Binary alloy on the AlB₂-type lattice, with V₁, V₂, V₃, ε_A and ε_B

The infinite AlB₂-type lattice consists of the integer points (x, y, z) with z even and x − y divisible by 3 (type A), or z odd and x − y not divisible by 3 (type B), with metric R² = 2x² + 2xy + 2y² + z². Each site has an occupation n = 0 or 1, and H = Σ V nᵢnⱼ, counting each pair once, with couplings labelled by symmetry class. A solute atom also costs ε_A on type A and ε_B on type B. A solute atom has n = 1, and a host atom n = 0.

class | R² | example | pairs per site
1 | 2 | (1,0,1) to (0,1,1), B–B | 1
2 | 3 | (0,0,0) to (1,0,1), A–B | 4
3 | 4 | (1,0,−1) to (1,0,1), B–B | 2/3

Bound the least energy per site E₀ at each concentration θ from 0 to 1, for (V₁, V₂, V₃, ε_A, ε_B) = (3, 1, −1, 2, 0), (3, 2, 2, 3, 0), (4, 1, −1, 1, 0), (3, 1, −2, 0, 3) and (−10, 3, 4, 8, 0).

With spatial averages θ = ⟨n⟩ and P = ⟨nᵢnⱼ⟩, the energy per site is E = V₁P₁ + 4V₂P₂ + (2/3)V₃P₃ + (1/3)ε_A θ_A + (2/3)ε_B θ_B. An inequality that holds in every state of a small cluster can be averaged over all the cluster's symmetry images. That makes it a linear constraint on these moments in any configuration, periodic or not. Below, a, b, c, … are the values on a cluster's sites, in order, and brackets give the classes of their pairs. Coexisting domains of two structures attain the chord between their points (θ, E). Kanamori's method proves a chord to be E₀ by writing E minus the chord as a sum of nonnegative terms. Overall θ = (θ_A + 2θ_B)/3.

For (3, 1, −1, 2, 0), E = (2/3)θ_A + 3P₁ + 4P₂ − (2/3)P₃. A search of periodic cells suggests these structures, with moments (θ_A, θ_B, P₁, P₂, P₃):
I: the pure host; (0, 0, 0, 0, 0); θ = 0, E = 0
II: solute atoms only where x − y ≡ 2 mod 3 (3-site cell, space group P-6m2); (0, 1/2, 0, 0, 1/2); θ = 1/3, E = −1/3
III: host atoms on type A and solute atoms on type B; (0, 1, 1, 0, 1); θ = 2/3, E = 7/3
IV: the pure solute; (1, 1, 1, 1, 1); θ = 1, E = 7

On the pair a (1,0,−1), b (1,0,1) [types BB; in class 3], L₁ = ⟨a(1−b)⟩ = θ_B − P₃ ≥ 0.
Chord I–II is exact, as E + θ = (2/3)L₁ + θ_A + 3P₁ + 4P₂ ≥ 0.
On (1,0,1), (0,1,1) [types BB; in class 1], L₂ = ⟨(1−a)(1−b)⟩ = 1 − 2θ_B + P₁ ≥ 0.
On the triangle a (0,0,0), b (1,0,1), c (0,1,1) [types ABB; bc in class 1; ab, ac in 2], the integer N = a+b+c has ⟨N⟩ = θ_A + 2θ_B and ⟨N²⟩ = θ_A + 2θ_B + 2P₁ + 4P₂, so (N−1)(N−2) ≥ 0 gives L₃ = 1 − θ_A − 2θ_B + P₁ + 2P₂ ≥ 0.
Chord II–III is exact, as E − (8θ − 3) = (2/3)L₁ + L₂ + 2L₃ ≥ 0.
On (0,0,0), (1,0,1) [types AB; in class 2], L₄ = ⟨(1−a)(1−b)⟩ = 1 − θ_A − θ_B + P₂ ≥ 0.
Chord III–IV is exact, as E − (14θ − 7) = (2/3)L₁ + 3L₂ + 4L₄ ≥ 0.

The formation energies E − 7θ are −8/3 (II) and −7/3 (III). A linear program at fixed θ also bounds E₀, starting from the range that the one-site moments leave each term alone (Fréchet's inequalities). At the θ of II and III these already give E₀ ≥ −1/3 and 7/3, which they attain. The L add nothing there.

For (3, 2, 2, 3, 0), E = θ_A + 3P₁ + 8P₂ + (4/3)P₃. The candidates are:
I: θ = 0, E = 0
V: solute atoms only where 4x − 4y + 3z ≡ 1, 11 mod 12 (6-site cell, space group P6₃/mmc); (0, 1/2, 0, 0, 0); θ = 1/3, E = 0
III: θ = 2/3, E = 13/3
IV: θ = 1, E = 40/3

Chord I–V is exact, as E = θ_A + 3P₁ + 8P₂ + (4/3)P₃ ≥ 0.
On (1,0,−1), (0,0,0), (1,0,1) [types BAB; ab, bc in 2; ac in 3], (a+b+c−1)(a+b+c−2) ≥ 0 gives L₅ = 1 − θ_A − 2θ_B + 2P₂ + P₃ ≥ 0.
Chord V–III is exact, as E − (13θ − 13/3) = L₂ + 2L₃ + (4/3)L₅ + (4/3)P₂ ≥ 0.
On the sites of L₁, L₆ = ⟨(1−a)(1−b)⟩ = 1 − 2θ_B + P₃ ≥ 0.
Chord III–IV is exact, as E − (27θ − 41/3) = 3L₂ + 8L₄ + (4/3)L₆ + (4/3)(1 − θ_B) ≥ 0.
The formation energies E − (40/3)θ are −40/9 (V) and −41/9 (III).

For (4, 1, −1, 1, 0), E = (1/3)θ_A + 4P₁ + 4P₂ − (2/3)P₃. The candidates are:
I: θ = 0, E = 0
II: θ = 1/3, E = −1/3
VI: host atoms only where x − y ≡ 1 mod 3 (3-site cell, space group P-6m2); (1, 1/2, 0, 1/2, 1/2); θ = 2/3, E = 2
IV: θ = 1, E = 23/3

Chord I–II is exact, as E + θ = (2/3)L₁ + (2/3)θ_A + 4P₁ + 4P₂ ≥ 0.
Chord II–VI is exact, as E − (7θ − 8/3) = (2/3)L₁ + (2/3)L₂ + 2L₃ + (4/3)P₁ ≥ 0.
Chord VI–IV is exact, as E − (17θ − 28/3) = (2/3)L₁ + 4L₂ + 4L₄ + (4/3)(1 − θ_A) ≥ 0.
The formation energies E − (23/3)θ are −26/9 (II) and −28/9 (VI).

For (3, 1, −2, 0, 3), E = 2θ_B + 3P₁ + 4P₂ − (4/3)P₃. The candidates are:
I: θ = 0, E = 0
VII: solute atoms on type A and host atoms on type B; (1, 0, 0, 0, 0); θ = 1/3, E = 0
VI: θ = 2/3, E = 7/3
IV: θ = 1, E = 23/3

Chord I–VII is exact, as E = (4/3)L₁ + (2/3)θ_B + 3P₁ + 4P₂ ≥ 0.
Chord VII–VI is exact, as E − (7θ − 7/3) = (4/3)L₁ + 2L₃ + (1/3)(1 − θ_A) + P₁ ≥ 0.
Chord VI–IV is exact, as E − (16θ − 25/3) = (4/3)L₁ + 3L₂ + 4L₄ + (4/3)(1 − θ_A) ≥ 0.
The formation energies E − (23/3)θ are −23/9 (VII) and −25/9 (VI).

For (−10, 3, 4, 8, 0), E = (8/3)θ_A − 10P₁ + 12P₂ + (8/3)P₃. The candidates are:
I: θ = 0, E = 0
VIII: solute atoms only where z ≡ 1 mod 4 (6-site cell, space group P6/mmm); (0, 1/2, 1/2, 0, 0); θ = 1/3, E = −5
III: θ = 2/3, E = −22/3
IV: θ = 1, E = 22/3

On the sites of L₂, L₇ = ⟨b(1−a)⟩ = θ_B − P₁ ≥ 0.
Chord I–VIII is exact, as E + 15θ = 10L₇ + (23/3)θ_A + 12P₂ + (8/3)P₃ ≥ 0.
Chord VIII–III is exact, as E − (−7θ − 8/3) = (8/3)L₆ + 10L₇ + 5θ_A + 12P₂ ≥ 0.
Chord III–IV is exact, as E − (44θ − 110/3) = 12L₄ + (8/3)L₆ + 12(1 − θ_B) + 10(1 − P₁) ≥ 0.
The formation energies E − (22/3)θ are −67/9 (VIII) and −110/9 (III).

The searches whose results were kept took 0.7 s.